Combining N-representability conditions on a budget: 5 electrons in 6 orbitals of the radical cation of diacetylene

C₄H₂⁺, the radical cation of diacetylene (SMILES C#CC#C, with its heavy atoms numbered from the left). It lies along z. Bond lengths in Å: C1–C2, C3–C4 1.23; C2–C3 1.33. We keep 5 electrons in 6 localized ROHF/6-31G orbitals of the doublet, and freeze the other 20. Filled in the mean field: 1 = py(C1) + py(C2) + py(C3) + py(C4), 2 = πx(C3–C4). Half filled: 3 = py(C1) + py(C2) − py(C3) − py(C4). Empty: 4 = πx*(C3–C4), 5 = πy*(C1–C2), 6 = πy*(C3–C4).

H = Σ h_pq E_pq + ½ Σ (pq|rs)(E_pq E_rs − δ_qr E_ps), where E_pq = a_p†a_q + b_p†b_q, and a and b annihilate up and down electrons. Our bounds are for this finite model, defined by these rounded integrals, with h_pq = h_qp, (pq|rs) = (qp|rs) = (rs|pq) and all others zero. Repulsion integrals under 4 were replaced by their mean field. All energies are in millihartree.
h11 = −2060, h22 = −2146, h33 = −1836, h44 = −1806, h55 = −1357, h66 = −1782, h13 = 200, h15 = 65, h16 = −129, h24 = −118, h35 = 199, h36 = 11, h56 = 34
(11|11) = 390, (11|22) = 338, (11|33) = 340, (11|44) = 350, (11|55) = 364, (11|66) = 364, (22|22) = 475, (22|33) = 320, (22|44) = 483, (22|55) = 225, (22|66) = 444, (33|33) = 341, (33|44) = 329, (33|55) = 348, (33|66) = 348, (44|44) = 511, (44|55) = 236, (44|66) = 467, (55|55) = 504, (55|66) = 239, (66|66) = 504
(12|12) = 10, (13|13) = 115, (14|14) = 8, (15|15) = 70, (16|16) = 70, (23|23) = 10, (24|24) = 142, (26|26) = 14, (34|34) = 8, (35|35) = 88, (36|36) = 88, (46|46) = 20, (56|56) = 14
(11|15) = −42, (11|16) = 42, (11|24) = 56, (11|35) = −46, (11|36) = −46, (11|56) = 29, (22|13) = −105, (22|16) = 32, (22|24) = 4, (22|35) = −66, (22|36) = 28, (22|56) = 14, (33|24) = 6, (33|35) = −5, (33|36) = −5, (33|56) = 6, (44|13) = −104, (44|16) = 35, (44|24) = 7, (44|35) = −69, (44|36) = 28, (44|56) = 16, (55|13) = 117, (55|15) = −31, (55|24) = 48, (55|35) = 41, (55|36) = −73, (55|56) = 14, (66|13) = −117, (66|16) = 31, (66|24) = −6, (66|35) = −73, (66|36) = 41, (66|56) = 14
(12|14) = 4, (12|23) = −9, (12|46) = 12, (13|15) = −25, (13|16) = −25, (13|24) = 15, (13|35) = 46, (13|36) = −46, (14|26) = 10, (14|34) = −6, (15|24) = −12, (15|35) = 56, (15|36) = 15, (15|56) = −20, (16|24) = 72, (16|35) = −15, (16|36) = −56, (16|56) = 20, (23|46) = −12, (24|35) = −4, (24|36) = −85, (24|56) = 26, (26|34) = −10, (35|36) = −10, (35|56) = −23, (36|56) = −23

What is the best lower bound on the energy E of the lowest doublet that we can find, if the conditions that we add to P, Q and G may cost 2000 in all? The variational 2-RDM (two-electron reduced density matrix) lower bound, or bootstrap, is a semidefinite program. Its unknowns are the one- and two-body moments (expectation values), and it minimizes ⟨H⟩ under conditions that the true state meets. The moments that it finds, the minimizer, need not be those of any state. They can be taken real, and averaged over spin rotations and the changes of orbitals' signs that leave H unchanged. For an open shell, averaging over rotations makes the program smaller but the bound weaker. We start with the sum rules ⟨N⟩ = 5, ⟨E_pq N⟩ = 5⟨E_pq⟩ and ⟨S²⟩ = ¾, and with ⟨O†O⟩ ≥ 0 for every O that removes two electrons (the P condition), adds two (Q) or moves one (G).

For orbital 1, say, α1 = a1†a1, β1 = b1†b1, α1′ = 1 − α1, n1 = E11, m1 = 2 − n1, q1 = n1 − 1, S1 is its spin, and z1, s1 and d1 project on zero, single and double occupation. A configuration lists the number of electrons in each orbital. The upper bound comes from a truncated configuration-interaction (CI) trial state, here CISD (up to two electrons moved from 221000), at −6928.615. Its main configurations, with their weights rounded down, are 221000 92.7%, 201200 1.7%, 111101 0.98%, 121001 0.88%, 210101 0.88%, 121010 0.84%. We build several such states with the help of full CI, which is affordable here, and pick one with a small error. Full CI also guides the search, by showing how much is left to gain. Numbers are computed in floating point unless they are called proved. Proved bounds are rounded outwards. Unproved energies and gains can be off by 1 in their last digit, as we round them so that they add up. Working uses the printed numbers, an expectation value given without working uses the unrounded moments, and a 0 may be a small number rounded.

P, Q and G give −6948.183, which leaves a gap of 19.568. We show a few of the moments, rounded, in units of 10⁻³. We mostly pick ones that differ a lot from the trial state's, or that a test below depends on.
moment | meaning | trial state | minimizer
m2 | holes in πx(C3–C4) | 56 | 96
s3 | orbital 3 singly occupied | 983 | 951
m1n5 | holes in orbital 1 times electrons in πy*(C1–C2) | 37 | 83
m1n6 | holes in orbital 1 times electrons in πy*(C3–C4) | 40 | 95
S3·S4 | spin correlation of orbital 3 and πx*(C3–C4) | −1 | 14
E31² | a pair from orbital 1 to orbital 3 | −3 | −35
E42E63 | electrons from πx(C3–C4) to πx*(C3–C4) and from orbital 3 to πy*(C3–C4) | 125 | 163
Against the trial state, the minimizer changes the terms of H that move no electrons by +27.77. Among the others, it saves most on moving two electrons from πx(C3–C4) and orbital 3 to πx*(C3–C4) and πy*(C3–C4) (−6.76), then two electrons from orbital 1 and πx(C3–C4) to πx*(C3–C4) and πy*(C3–C4) (−6.01), then a pair from πx(C3–C4) to πx*(C3–C4) (−5.28).

Erdahl's T1 condition is ⟨O†O + OO†⟩ ≥ 0 for any sum O of products of three annihilators. The three-body terms cancel. T2 is like T1, but for products of a creator followed by two annihilators. The negative eigenvalues of the whole T1 matrix, over spin orbitals, add up to −345 in those units, with most weight on products of the orbitals 136 (16%), 135 (13%), 234 (9%) and 236 (7%). Those of T2 add up to −1582, led by 5†16 (4%), 6†15 (4%), 1†13 (4%) and 6†16 (3%).

To find the numbered tests, we scan thousands of simple inequalities at the minimizer, and pick a few that it breaks, favouring short ones with a large estimated gain.

(1) An odd number of electrons in orbitals 1, 3, 5 and 6 leaves a net spin. With Y = m1 − q3 − n5 − n6 and T = S1 + S3 + S5 + S6, Y + 2Tz is odd, so its square is at least 1, and averaging over rotations gives 3Y² + 4T² ≥ 3.
⟨Y²⟩ = ⟨1 + m1 + n5 + n6 + 2 z1 − s3 + 2 d5 + 2 d6 − 2 m1q3 − 2 m1n5 − 2 m1n6 + 2 q3n5 + 2 q3n6 + 2 n5n6⟩ = 1000 + 79 + 47 + 56 + 2(32) − 951 + 2(15) + 2(16) − 2(1) − 2(83) − 2(95) + 2(−20) + 2(−22) + 2(50) = 15
⟨T²⟩ = ⟨¾ s1 + ¾ s3 + ¾ s5 + ¾ s6 + 2 S1·S3 + 2 S1·S5 + 2 S1·S6 + 2 S3·S5 + 2 S3·S6 + 2 S5·S6⟩ = ¾(15) + ¾(951) + ¾(16) + ¾(23) + 2(−12) + 2(−2) + 2(−5) + 2(−11) + 2(−13) + 2(−1) ≈ 666
⟨3Y² + 4T² − 3⟩ = 3(15) + 4(666) − 3000 = −291, which is impossible. The trial state gives 13.7.

(2) Let T = S2 + S4, the spin of πx(C3–C4) and πx*(C3–C4), and R = S − T. They must couple to spin ½, so T·S = ½(S² + T² − R²) is 0 if T² = 0, and otherwise has these ranges: T² = ¾, −¼ to ¾; T² = 2, −½ to 1. So T² − T·S ≥ 0.
⟨T·R⟩ = ⟨S1·S2 + S2·S3 + S2·S5 + S2·S6 + S1·S4 + S3·S4 + S4·S5 + S4·S6⟩ = 0 + 13 + 3 + 10 + 6 + 14 + 0 + (−14) = 32
With T·S = T² + T·R, ⟨T² − T·S⟩ = ⟨−T·R⟩ = −32, which is impossible. The trial state gives 2.5.

(3) An orbital that is empty or doubly occupied acts as a spin ½ (Anderson's pseudospin), which adding a pair flips. W = ¼[(n1 − 1)(n3 − 1) − (E13² + E31²)] is a product of the pseudospins of orbitals 1 and 3. It is ¼ or −¾ if neither is singly occupied, and otherwise 0. So W ≤ ¼(1 − s3).
⟨¼(1 − s3) − W⟩ = ⟨¼ − ¼ q3 − ¼ s3 + ¼ m1q3 + ½ E31²⟩ = 250 − ¼(−1) − ¼(951) + ¼(1) + ½(−35) = −4.75, which is impossible. The trial state gives 5.8. Mixing in 4.75/10.55 ≈ 45% of the trial state would repair it, so alone it can close at most that much of the gap.

(4) The spin of orbital 3 can couple to πx*(C3–C4) only while that holds one electron, and S3·S4 is −¾ in a singlet and ¼ in a triplet. So S3·S4 ≤ ¼ s4.
⟨¼ s4 − S3·S4⟩ = ¼(27) − 14 = −7.25, which is impossible. The trial state gives 5.5.

Braces limit O to some orbitals. Three sets in braces give the orbitals for each of O's three factors. Doublet or quartet limits O to that spin. We can ask that a few orbitals have a positive reduced density matrix, with only the electron numbers and spins that the other orbitals can complete. Its higher moments are new unknowns, shared with any other condition on those orbitals.
A condition's cost is its number of Lagrange multipliers: one for an equation or inequality, and r(r + 1)/2 for each spin block with r rows, which makes 2034 for P, Q and G. Its least eigenvalue is that of its matrix at the current minimizer, in the moments' units, with a row for each distinct product of operators. Its gain is the rise in the bound when we add it and solve again. A density matrix has a row for each allowed state. Higher moments are chosen to make the least eigenvalue as large as possible, even where kept conditions share them.
These are the candidates, each tried on its own. Some come from the tests. The others are of types drawn at random, with any orbitals picked from many choices for a large estimated gain, at this minimizer or at the one with another candidate added.
condition | cost | least eigenvalue | gain
(a) (3) alone | 1 | – | 0.093
(b) (2) for every choice of orbitals | 15 | – | 1.116
(c) density matrix of {1,3,6} | 104 | −0.97 | 2.296
(d) quartet T1 | 210 | −9.2 | 1.023
(e) T1 on {1,3,5,6} | 220 | −18 | 6.786
(f) T2 on {2,3,4,6}†{2,4}{4,6} | 484 | −13 | 0.743
(g) density matrix of {1,3,5,6} | 846 | −0.55 | 9.891
(h) density matrix of {2,3,4,6} | 846 | −0.51 | 2.386

Do the gains add? We try some pairs.
conditions | cost | sum of their gains | gain together
(a) and (f) | 485 | 0.836 | 0.794
(a) and (g) | 847 | 9.984 | 9.891
(a) and (h) | 847 | 2.479 | 2.467
(b) and (c) | 119 | 3.412 | 2.895
(b) and (g) | 861 | 11.007 | 9.891
(b) and (h) | 861 | 3.502 | 3.293
(d) and (e) | 430 | 7.809 | 6.852
(e) and (f) | 704 | 7.529 | 7.632
(e) and (g) | 1066 | 16.677 | 9.891
(e) and (h) | 1066 | 9.172 | 8.542
(f) and (g) | 1330 | 10.634 | 10.661
(f) and (h) | 1330 | 3.129 | 2.386
Of these pairs, (e) and (g) overlap most, by 6.786. (e) and (f) help each other most, by 0.103.

These are all the combinations that fit the budget and leave no room for another candidate.
conditions | cost | sum of their gains | gain together
(a), (b), (c), (d), (e), (f) and (g) | 1880 | 21.948 | 10.741
(a), (b), (c), (d), (e), (f) and (h) | 1880 | 14.443 | 9.835
(a), (b), (c), (g) and (h) | 1812 | 15.782 | 12.731
(a), (b), (d), (g) and (h) | 1918 | 14.509 | 12.787
(a), (b), (e), (g) and (h) | 1928 | 20.272 | 12.731
We keep (a), (b), (d), (g) and (h). Adding up the separate gains would have chosen (a), (b), (c), (d), (e), (f) and (g), and lost 2.046.

The gap is now 6.781. What is still wrong with the minimizer? The unit is now 10⁻⁴.
moment | meaning | trial state | minimizer
m1m2 | holes in orbital 1 times holes in πx(C3–C4) | 103 | 476
m1n4 | holes in orbital 1 times electrons in πx*(C3–C4) | 107 | 479
m2n4 | holes in πx(C3–C4) times electrons in πx*(C3–C4) | 902 | 1151
E42² | a pair from πx(C3–C4) to πx*(C3–C4) | −2560 | −2906
E61E42 | electrons from orbital 1 to πy*(C3–C4) and from πx(C3–C4) to πx*(C3–C4) | −1765 | −2009
Against the trial state, the minimizer changes the terms of H that move no electrons by +15.44. Among the others, it saves most on moving a pair from πx(C3–C4) to πx*(C3–C4) (−4.91), then two electrons from orbital 1 and πx(C3–C4) to πx*(C3–C4) and πy*(C3–C4) (−3.90), then two electrons from πx(C3–C4) and orbital 3 to πx*(C3–C4) and πy*(C3–C4) (−3.19).

The negative eigenvalues of T1 add up to −697, led by 124 (14%), 233 (9%), 235 (7%) and 234 (7%). Those of T2 add up to −3730, led by 4†24 (6%), 2†24 (4%), 1†24 (4%) and 4†14 (4%).

(5) This tests the amplitude for moving an electron from orbital 1 to orbital 3 with the T1 operators u = b1a2a4, v = a2b3a4 and w = a1a2b4, writing (u,v) for ⟨u†v + vu†⟩.
(u,u) = ⟨β1α2α4 + β1′α2′α4′⟩ = ⟨½ n4 + ¼ m1m2 − ¼ m1n4 − ¼ m2n4 − ⅓ S1·S2 − ⅓ S1·S4 + ⅓ S2·S4⟩ = ½(700) + ¼(476) − ¼(479) − ¼(1151) − ⅓(−30) − ⅓(61) + ⅓(−155) = −0.5, which is already impossible
(v,v) = ⟨α2β3α4 + α2′β3′α4′⟩ = ⟨¼ m2 + ¼ n4 − ¼ m2q3 − ¼ m2n4 + ¼ q3n4 − ⅓ S2·S3 + ⅓ S2·S4 − ⅓ S3·S4⟩ = ¼(716) + ¼(700) − ¼(−105) − ¼(1151) + ¼(−114) − ⅓(−9) + ⅓(−155) − ⅓(5) ≈ 13.7
(w,w) = ⟨α1α2β4 + α1′α2′β4′⟩ = ⟨½ n4 + ¼ m1m2 − ¼ m1n4 − ¼ m2n4 + ⅓ S1·S2 − ⅓ S1·S4 − ⅓ S2·S4⟩ = ½(700) + ¼(476) − ¼(479) − ¼(1151) + ⅓(−30) − ⅓(61) − ⅓(−155) ≈ 83
(u,v) = ⟨b3†b1α2′ − b3†b1α4⟩ = ⟨⅓ E31m2 − ⅓ E31n4 − ⅙ E32E21 − ⅙ E41E34⟩ = ⅓(−38) − ⅓(−36) − ⅙(−63) − ⅙(139) ≈ −13.3
(u,w) = ⟨−a1†b4†b1a4⟩ = ⟨⅔ S1·S4⟩ = ⅔(61) ≈ 41
(v,w) = ⟨a4†b3†b4a1⟩ = ⟨⅙ E31n4 + ⅓ E41E34⟩ = ⅙(−36) + ⅓(139) ≈ 40
For O = 2u + 2v − w, (O,O) = 4(−0.5) + 4(13.7) + 83 + 8(−13.3) − 4(41) − 4(40) ≈ −295, which is impossible. The trial state gives 61.

T2′ extends T2 by letting each of its two squares add its own single annihilators, on any of the same orbitals, to O.
Leaving out each addition in turn would lose 0.000, 0.000, 0.056, 9.438 and 2.835. So (2) for every choice of orbitals, for one, could now be dropped. For comparison, P, Q and G would leave 9.304 with all of T1 at a cost of 2695, or 5.587 with all of T2′ at a cost of 30201.

For the member of the multiplet with Sz = S, which S₊ annihilates, instead of the average over rotations, P, Q and G alone would cost 5772 and leave an energy gap of 10.462.

For the conditions that we kept, the Lagrange multipliers write H as a constant plus terms with nonnegative expectation values (a sum-of-squares certificate, too long to print). Rounding them and the trial state, checking in exact arithmetic and rounding the result outwards proves −6935.397 ≤ E ≤ −6928.614.
Evaluating the certificate in the trial state shows where the remaining gap is, rounded so as to add up: 0.451 in P, 0.052 in Q, 4.402 in G, 0.104 in quartet T1, 1.216 in the density matrix of {1,3,5,6} and 0.556 in the density matrix of {2,3,4,6}. The other conditions have under 0.001 each. Full CI gives −6931.865, so 3.250 of the gap is the trial state's own error.